Bounds without integrals for a well between two plateaus

(a) A particle on the line has H = −d²/dx² + V with V = 12 tanh⁴x − tanh²x + (1/4) tanh x (ħ²/2m = 1). E₀ is its lowest energy. Enclose E₀ between the extremes of local energies.
(b) As in (a), with V = 12 tanh⁴x − tanh²x + tanh x.
(c) As in (a), with V = 12 tanh⁴x − tanh²x + 9 tanh x.

Bounds are rounded outwards (lower ones down, upper ones up). Gaps and percentages come from the rounded numbers as printed.

(a) Put t = tanh x ∈ (−1, 1), so that t′ = 1 − t² and V = 12t⁴ − t² + t/4, which tends to 43/4 on the left and 45/4 on the right.

The positive function φ = exp(−∫W dx) has the local energy U = Hφ/φ = V + W′ − W². Barta's inequality gives E₀ ≥ inf U. If φ has finite energy, its energy is an average of U, so E₀ ≤ sup U too.

With W = bt³ + at, U = −b²t⁶ + (−2ab − 3b + 12)t⁴ + (−a² − a + 3b − 1)t² + t/4 + a, and inf U is largest near a = 1.54 and b = 1.51. For W = 3t³/2 + 3t/2,
  W′ = −9t⁴/2 + 3t² + 3/2 and W² = 9t⁶/4 + 9t⁴/2 + 9t²/4
  U = −9t⁶/4 + 3t⁴ − t²/4 + t/4 + 3/2
  U − 17/12 = −9t⁶/4 + 3t⁴ − t²/4 + t/4 + 1/12 = (t + 1/3)²[(t − 1/3)²[(9/4)(t + 1)(1 − t) + 1/4] + 29/96] + (1/32)(t + 7/9)² ≥ 0
so E₀ ≥ 17/12 > 1.41.

The same form can make sup U small instead. For W = 19t³/12 + 5t/3,
  W′ = −19t⁴/4 + 37t²/12 + 5/3 and W² = 361t⁶/144 + 95t⁴/18 + 25t²/9
  U = −361t⁶/144 + 71t⁴/36 − 25t²/36 + t/4 + 5/3
  69/40 − U = (15/56)(t − 7/15)² + (361/144)t²(t² − 2/5)² + t⁴/30 + 107t²/4200 ≥ 0
so E₀ ≤ 69/40 < 1.73. Here W runs from −13/4 to 13/4, so φ decays at both ends.

So 1.41 ≤ E₀ ≤ 1.73, a gap of 19% of the zero-point energy (1.67). Numerically (uncertified) E₀ ≈ 1.587. On the same scale the lower bound misses it by 11%, and the upper by 8.6%.

(b) Put t = tanh x ∈ (−1, 1), so that t′ = 1 − t² and V = 12t⁴ − t² + t, which tends to 10 on the left and 12 on the right.

With W = bt³ + at, U = −b²t⁶ + (−2ab − 3b + 12)t⁴ + (−a² − a + 3b − 1)t² + t + a, and inf U is largest near a = 1.37 and b = 1.61. For W = 7t³/5 + 7t/5,
  W′ = −21t⁴/5 + 14t²/5 + 7/5 and W² = 49t⁶/25 + 98t⁴/25 + 49t²/25
  U = −49t⁶/25 + 97t⁴/25 − 4t²/25 + t + 7/5
  U − 83/80 = −49t⁶/25 + 97t⁴/25 − 4t²/25 + t + 29/80 = (t + 1/2)²[(t − 1/2)²[(49/25)(t + 1)(1 − t) + 47/50] + 7/40] + (99/80)(t + 1/3)² ≥ 0
so E₀ ≥ 83/80 > 1.03.

The same form can make sup U small instead. For W = 8t³/5 + 9t/5,
  W′ = −24t⁴/5 + 3t² + 9/5 and W² = 64t⁶/25 + 144t⁴/25 + 81t²/25
  U = −64t⁶/25 + 36t⁴/25 − 31t²/25 + t + 9/5
  41/20 − U = 64t⁶/25 − 36t⁴/25 + 31t²/25 − t + 1/4 = (t − 1/2)² + (64/25)t²(t² − 3/10)² + 12t⁴/125 + 6t²/625 ≥ 0
so E₀ ≤ 41/20 = 2.05. Here W runs from −17/5 to 17/5, so φ decays at both ends.

With W = kt³ + bt + a, U = −k²t⁶ + (−2bk − 3k + 12)t⁴ − 2akt³ + (−b² − b + 3k − 1)t² + (1 − 2ab)t + b − a², and inf U is largest near a = 0.263, b = 1.62 and k = 1.37. For W = 7t³/5 + 39t/25 + 7/25,
  W′ = −21t⁴/5 + 66t²/25 + 39/25 and W² = 49t⁶/25 + 546t⁴/125 + 98t³/125 + 1521t²/625 + 546t/625 + 49/625
  U = −49t⁶/25 + 429t⁴/125 − 98t³/125 − 496t²/625 + 79t/625 + 926/625
  U − 7/5 = (t + 1/3)²[(1 − t)[(t − 1/2)²(49t/25 + 196/75) + (2/675 − t/500)] + 26959/810000] + (1/16)(t − 1/5)² + (38t/50625 + 226/91125) ≥ 0
so E₀ ≥ 7/5 = 1.4.

So 1.40 ≤ E₀ ≤ 2.05, a gap of 35% of the zero-point energy (1.84). Numerically (uncertified) E₀ ≈ 1.541. On the same scale the lower bounds 1.03 and 1.40 miss it by 28% and 7.7%, and the upper by 28%.

(c) Put t = tanh x ∈ (−1, 1), so that t′ = 1 − t² and V = 12t⁴ − t² + 9t, which tends to 2 on the left and 20 on the right.

With W = bt² + a, U = (12 − b²)t⁴ − 2bt³ − (2ab + 1)t² + (2b + 9)t − a², and inf U is largest near a = 1.18 and b = −3.13. For W = 23/20 − 31t²/10,
  W′ = 31t³/5 − 31t/5 and W² = 961t⁴/100 − 713t²/100 + 529/400
  U = 239t⁴/100 + 31t³/5 + 613t²/100 + 14t/5 − 529/400
  U + 37/20 = (t + 3/4)²[(239/100)(t + 523/956)² + 5653/38240] + (11t/320 + 43/1024) ≥ 0
so E₀ ≥ −37/20 = −1.85.

With W = kt² + bt + a, U = (12 − k²)t⁴ − (2bk + 2k)t³ − (2ak + b² + b + 1)t² + (−2ab + 2k + 9)t + b − a², and inf U is largest near a = 1.62, b = 0.968 and k = −2.52. For W = −5t²/2 + t + 13/8,
  W′ = 5t³ − t² − 5t + 1 and W² = 25t⁴/4 − 5t³ − 57t²/8 + 13t/4 + 169/64
  U = 23t⁴/4 + 10t³ + 41t²/8 + 3t/4 − 105/64
  U + 26/15 = 23t⁴/4 + 10t³ + 41t²/8 + 3t/4 + 89/960 = (23/4)(t² + 20t/23 + 1/20)² + (93/460)(t + 115/186)² + 13/12400 ≥ 0
so E₀ ≥ −26/15 > −1.74.

The same form can make sup U small instead. For W = −6t²/5 + 17t/5 + 14/5,
  W′ = 12t³/5 − 17t²/5 − 12t/5 + 17/5 and W² = 36t⁴/25 − 204t³/25 + 121t²/25 + 476t/25 + 196/25
  U = 264t⁴/25 + 264t³/25 − 231t²/25 − 311t/25 − 111/25
  −9/8 − U = (t + 1/2)²[(264/25)(t + 1)(1 − t) + 37/325] + (392/325)(t + 41/56)² ≥ 0
so E₀ ≤ −9/8 < −1.12. Here W runs from −9/5 to 5, so φ decays at both ends.

So −1.74 ≤ E₀ ≤ −1.12, a gap of 24% of the zero-point energy (2.59). Numerically (uncertified) E₀ ≈ −1.613. On the same scale the lower bounds −1.85 and −1.74 miss it by 9.2% and 4.9%, and the upper by 19%.